The spinless Salpeter equation for a particle of mass 2 in a sum of two powers

In the continuum in three dimensions (ħ = c = 1), H = √(p² + 4) + V(r), with V = r^(5/2) + 4r. Bound the lowest level E for ℓ = 0, 1 and 3. Gaps are relative to the kinetic energy, without the rest mass.

Bounds are rounded outwards (lower ones down, upper ones up). Gaps and other percentages come from the printed numbers.

Two local substitutes for the root give lower bounds. One is Herbst's inequality, which in the sector ℓ is |p| ≥ C/r with C = 2Γ(ℓ/2 + 1)²/Γ(ℓ/2 + ½)². It's applied after √(p² + 4) ≥ s|p| + 2√(1 − s²) for any s in [0, 1]. The other uses that the square root is operator monotone: for any φ(r), 4 + p² ≥ M = 4 + φ′ + (2ℓ + 2)φ/r − φ², so H ≥ V + √M if M ≥ 0. From above, the root lies below each tangent (4 + p² + μ²)/(2μ), which gives a Schrödinger operator, and Ritz's method can take it exactly in momentum space. All bounds are proved in interval arithmetic. Brackets show the gap to the best bound on the other side.

For ℓ = 0, where the kinetic energy is about 1.51 (uncertified):
- With C = 2/π and s = 0.71, V + 0.71C/r ≥ 2.75, with its minimum at r ≈ 0.32, and the mass adds about 1.408, so E ≥ 4.15 (89%).
- φ = 12r e^(−2r) gives M = 4 + 36e^(−2r) − 24r e^(−2r) − 144r²e^(−4r) and E ≥ 4.99 (34%), tightest at r ≈ 0.49.
- φ = 7.5r e^(−2r) + 8.6r/(4 + r²) gives M = 4 + 25.8/(4 + r²) − 91.16r²/(4 + r²)² + 22.5e^(−2r) − 15r e^(−2r) − 129r²e^(−2r)/(4 + r²) − 56.25r²e^(−4r) and E ≥ 5.26 (16%), tightest at r ≈ 0.43.
- The best φ solves a Klein–Gordon problem: a validated node count shows 4 + p² ≥ max(5.415 − V, 0)², so E ≥ 5.415 (5.5%).
- The nonrelativistic tangent μ = 2 adds 2 to the level of p²/4 + V, at most 4.0728, so E ≤ 6.073 (44%).
- The tangent μ = 3.5 adds about 2.3214 to the level of p²/7 + V, at most 3.3133, so E ≤ 5.635 (15%).
- The radial function e^(−3.4r) has ⟨V⟩ ≈ 1.9818 and ⟨p²⟩ = 11.56, so Jensen's inequality would put its kinetic term below 3.9447. Its momentum density, ∝ p²/(p² + 11.56)⁴, gives about 3.6269, so E ≤ 5.609 (13%).
- Polynomials of 4, 6 and 8 terms times e^(−6r) give E ≤ 5.49805, 5.49779 and 5.49779 (1.4 s).
So 5.415 ≤ E ≤ 5.49779, a gap of 5.5%. The last Ritz step gained under 0.1% of that.

For ℓ = 1, where the kinetic energy is about 2.27 (uncertified):
- With C = π/2 and s = 0.84, V + 0.84C/r ≥ 4.812, with its minimum at r ≈ 0.52, and the mass adds about 1.085, so E ≥ 5.89 (50%).
- φ = 10r e^(−r) gives M = 4 + 50e^(−r) − 10r e^(−r) − 100r²e^(−2r) and E ≥ 6.83 (8.6%), tightest at r ≈ 0.63.
- φ = 11.2r e^(−r) − 0.52r/(0.25 + r²) gives M = 4 − 2.6/(0.25 + r²) + 56e^(−r) − 11.2r e^(−r) + 0.7696r²/(0.25 + r²)² + 11.648r²e^(−r)/(0.25 + r²) − 125.44r²e^(−2r) and E ≥ 6.88 (6.4%), tightest at r ≈ 0.53.
- The best φ gives E ≥ 6.964 (2.7%).
- The nonrelativistic tangent μ = 2 adds 2 to the level of p²/4 + V, at most 6.0859, so E ≤ 8.086 (49%).
- The tangent μ = 4.3 adds about 2.6151 to the level of p²/8.6 + V, at most 4.5511, so E ≤ 7.167 (8.9%).
- The radial function r e^(−4.2r) has ⟨V⟩ ≈ 2.7622 and ⟨p²⟩ = 17.64, so Jensen's inequality would put its kinetic term below 4.6519. Its momentum density, ∝ p⁴/(p² + 17.64)⁶, gives about 4.3674, so E ≤ 7.130 (7.3%).
- Polynomials of 4, 6 and 8 terms times r e^(−8r) give E ≤ 7.02527, 7.02526 and 7.02522 (1.4 s).
So 6.964 ≤ E ≤ 7.02522, a gap of 2.7%. The last Ritz step gained under 0.1% of that.

For ℓ = 3, where the kinetic energy is about 3.63 (uncertified):
- With C = 9π/8 and s = 0.92, V + 0.92C/r ≥ 7.821, with its minimum at r ≈ 0.76, and the mass adds about 0.784, so E ≥ 8.60 (25%).
- φ = 10r/(1 + r²) gives M = 4 + 90/(1 + r²) − 120r²/(1 + r²)² and E ≥ 9.26 (7.2%), tightest at r ≈ 0.86.
- φ = 8r/(1 + r²) + 4.9r/(4 + r²) gives M = 4 + 72/(1 + r²) + 44.1/(4 + r²) − 80r²/(1 + r²)² − 78.4r²/((1 + r²)(4 + r²)) − 33.81r²/(4 + r²)² and E ≥ 9.31 (5.8%), tightest at r ≈ 0 and 0.83.
- The best φ gives E ≥ 9.486 (0.93%).
- The nonrelativistic tangent μ = 2 adds 2 to the level of p²/4 + V, at most 9.7624, so E ≤ 11.763 (63%).
- The tangent μ = 5.7 adds about 3.2009 to the level of p²/11.4 + V, at most 6.4517, so E ≤ 9.653 (4.6%).
- The radial function r³ e^(−5.6r) has ⟨V⟩ ≈ 3.9173 and ⟨p²⟩ = 31.36, so Jensen's inequality would put its kinetic term below 5.9465. Its momentum density, ∝ p⁸/(p² + 31.36)¹⁰, gives about 5.6976, so E ≤ 9.615 (3.6%).
- Polynomials of 4, 6 and 8 terms times r³ e^(−8r) give E ≤ 9.52078, 9.51969 and 9.51968 (1.3 s).
So 9.486 ≤ E ≤ 9.51968, a gap of 0.93%. The last Ritz step gained under 0.1% of that.

The step from ℓ = 0 to ℓ = 1 is therefore between 1.46 and 1.62.